The spectral gap from a supersymmetric partner

(a) On the line let W = 3x³/2 + 1 and H₋ = −d²/dx² + W² − W′. Its gap Δ is the slowest relaxation rate of the diffusion dX = −2W(X)dt + √2·dB. Bound Δ.
(b) As in (a), with W = 3x³/2 + 2.
(c) As in (a), with W = 3x³/2 + 3.

Bounds are rounded outwards (lower ones down, upper ones up). Percentages come from the rounded numbers as printed.

(a) With Q = d/dx + W, H₋ = Q†Q annihilates the normalizable exp(−∫W). QQ† has the same spectrum without that zero, so Δ is the lowest level of H = QQ† = −d²/dx² + V, with V = W² + W′. Here V = 9x⁶/4 + 3x³ + 9x²/2 + 1.

The Bakry–Émery bound Δ ≥ inf 2W′ says nothing, as 2W′ = 9x² gets down to 0.

For real w(x), integrating ‖ψ′ + wψ‖² by parts gives H = A†A + U, with A = d/dx + w and U = V + w′ − w². As A†A ≥ 0, Δ ≥ inf U, and a number lies under U if the difference can be written with no negative term.

With w = ax, U = 9x⁶/4 + 3x³ + (9/2 − a²)x² + a + 1, and inf U is largest near a = 1.71. For w = 5x/3,
  w′ = 5/3 and w² = 25x²/9
  U = 9x⁶/4 + 3x³ + 31x²/18 + 8/3
  U − 8/3 = 9x⁶/4 + 3x³ + 31x²/18 = x²(x + 2/3)²[(9/4)(x − 2/3)² + 11/6] + (1/6)x²(x + 5/3)² ≥ 0
so Δ ≥ 8/3 > 2.666.

With w = kx² + bx + a, U = 9x⁶/4 − k²x⁴ + (3 − 2bk)x³ + (−2ak − b² + 9/2)x² + (2k − 2ab)x − a² + b + 1, and inf U is largest near a = 0.265, b = 2.11 and k = 0.387. For w = x²/4 + 17x/8 + 1/4,
  w′ = x/2 + 17/8 and w² = x⁴/16 + 17x³/16 + 297x²/64 + 17x/16 + 1/16
  U = 9x⁶/4 − x⁴/16 + 31x³/16 − 9x²/64 − 9x/16 + 49/16
  U − 35/12 = (x − 1/3)²[(9/4)(x² + x/3 − 1/4)² + (25/16)(x + 5/6)² + 607/25056] + (961/50112)(x + 56/93)² ≥ 0
so Δ ≥ 35/12 > 2.916.

No orthogonality is needed for an upper bound on the partner. Take ψ = φ = e^(−4(x + 1/12)²/3), so that ψ′/φ = −8x/3 − 2/9. Averaging over the normalized φ², x is Gaussian with mean −1/12 and variance 3/16, so ⟨x⟩ = −1/12, ⟨x²⟩ = 7/36, ⟨x³⟩ = −41/864 and ⟨x⁶⟩ = 41057/373248. Then
  kinetic = ⟨64x²/9 + 32x/27 + 4/81⟩ = 112/81 − 8/81 + 4/81 = 4/3
  potential = ⟨9x⁶/4 + 3x³ + 9x²/2 + 1⟩ = 41057/165888 − 41/288 + 7/8 + 1 = 328481/165888
and Δ ≤ 4/3 + 328481/165888 < 3.314.

So 2.916 ≤ Δ ≤ 3.314, a gap of 12% of Δ itself. Numerically (uncertified) Δ ≈ 3.2733. On the same scale the lower bounds 2.666 and 2.916 miss it by 19% and 11%, and the upper by 1.2%.

(b) Here V = 9x⁶/4 + 6x³ + 9x²/2 + 4.

The Bakry–Émery bound Δ ≥ inf 2W′ says nothing, as 2W′ = 9x² gets down to 0.

With w = ax, U = 9x⁶/4 + 6x³ + (9/2 − a²)x² + a + 4, and inf U is largest near a = 0.754. For w = 2x/3,
  w′ = 2/3 and w² = 4x²/9
  U = 9x⁶/4 + 6x³ + 73x²/18 + 14/3
  U − 14/3 = 9x⁶/4 + 6x³ + 73x²/18 = x²(x + 5/6)²[(9/4)(x − 5/6)² + 9/8] + 2x²(x + 33/32)² + 287x²/4608 ≥ 0
so Δ ≥ 14/3 > 4.666.

With w = bx + a, U = 9x⁶/4 + 6x³ + (9/2 − b²)x² − 2abx − a² + b + 4, and inf U is largest near a = 0.479 and b = 1.54. For w = 9x/5 + 3/5,
  w′ = 9/5 and w² = 81x²/25 + 54x/25 + 9/25
  U = 9x⁶/4 + 6x³ + 63x²/50 − 54x/25 + 136/25
  U − 5 = 9x⁶/4 + 6x³ + 63x²/50 − 54x/25 + 11/25 = (x + 1)²[(x − 1/3)²[(9/4)(x − 2/3)² + 5/2] + (x − 1/6)² + 13/660] + (81/1100)(x − 2/9)² ≥ 0
so Δ ≥ 5.

Take ψ = φ = e^(−4(x + 1/4)²/3), so that ψ′/φ = −8x/3 − 2/3. Averaging over the normalized φ², x is Gaussian with mean −1/4 and variance 3/16, so ⟨x⟩ = −1/4, ⟨x²⟩ = 1/4, ⟨x³⟩ = −5/32 and ⟨x⁶⟩ = 107/512. Then
  kinetic = ⟨64x²/9 + 32x/9 + 4/9⟩ = 16/9 − 8/9 + 4/9 = 4/3
  potential = ⟨9x⁶/4 + 6x³ + 9x²/2 + 4⟩ = 963/2048 − 15/16 + 9/8 + 4 = 9539/2048
and Δ ≤ 4/3 + 9539/2048 = 36809/6144 < 5.992.

So 5.000 ≤ Δ ≤ 5.992, a gap of 17% of Δ itself. Numerically (uncertified) Δ ≈ 5.9078. On the same scale the lower bounds 4.666 and 5.000 miss it by 21% and 15%, and the upper by 1.4%.

(c) Here V = 9x⁶/4 + 9x³ + 9x²/2 + 9.

The Bakry–Émery bound Δ ≥ inf 2W′ says nothing, as 2W′ = 9x² gets down to 0.

With w = ax³, U = (9/4 − a²)x⁶ + 9x³ + (3a + 9/2)x² + 9, and inf U is largest near a = 0.813. For w = 3x³/4,
  w′ = 9x²/4 and w² = 9x⁶/16
  U = 27x⁶/16 + 9x³ + 27x²/4 + 9
  U − 383/48 = 27x⁶/16 + 9x³ + 27x²/4 + 49/48 = (x + 7/6)²[(27/16)x²(x − 7/6)² + (147/32)(x − 55/294)² + 527/6272] + (291/256)(x + 7/9)² ≥ 0
so Δ ≥ 383/48 > 7.97.

With w = sx³ + kx² + bx + a, U = (9/4 − s²)x⁶ − 2ksx⁵ − (2bs + k²)x⁴ + (−2as − 2bk + 9)x³ + (−2ak − b² + 3s + 9/2)x² + (2k − 2ab)x − a² + b + 9, and inf U is largest near a = 0.734, b = 0.828, k = 0.790 and s = 1.25. For w = 5x³/4 + 3x²/4 + 7x/8 + 3/4,
  w′ = 15x²/4 + 3x/2 + 7/8 and w² = 25x⁶/16 + 15x⁵/8 + 11x⁴/4 + 51x³/16 + 121x²/64 + 21x/16 + 9/16
  U = 11x⁶/16 − 15x⁵/8 − 11x⁴/4 + 93x³/16 + 407x²/64 + 3x/16 + 149/16
  U − 46/5 = (5/64)(x + 6/5)² + (11/16)x²(x² − 15x/11 − 3)² + (3/32)x²(x + 1)² + x⁴/352 ≥ 0
so Δ ≥ 46/5 = 9.2.

Take ψ = φ = e^(−3(x + 1/2)²/2), so that ψ′/φ = −3x − 3/2. Averaging over the normalized φ², x is Gaussian with mean −1/2 and variance 1/6, so ⟨x⟩ = −1/2, ⟨x²⟩ = 5/12, ⟨x³⟩ = −3/8 and ⟨x⁶⟩ = 319/576. Then
  kinetic = ⟨9x² + 9x + 9/4⟩ = 15/4 − 9/2 + 9/4 = 3/2
  potential = ⟨9x⁶/4 + 9x³ + 9x²/2 + 9⟩ = 319/256 − 27/8 + 15/8 + 9 = 2239/256
and Δ ≤ 3/2 + 2239/256 = 2623/256 < 10.25.

So 9.20 ≤ Δ ≤ 10.25, a gap of 11% of Δ itself. Numerically (uncertified) Δ ≈ 9.881. On the same scale the lower bounds 7.97 and 9.20 miss it by 19% and 6.9%, and the upper by 3.7%.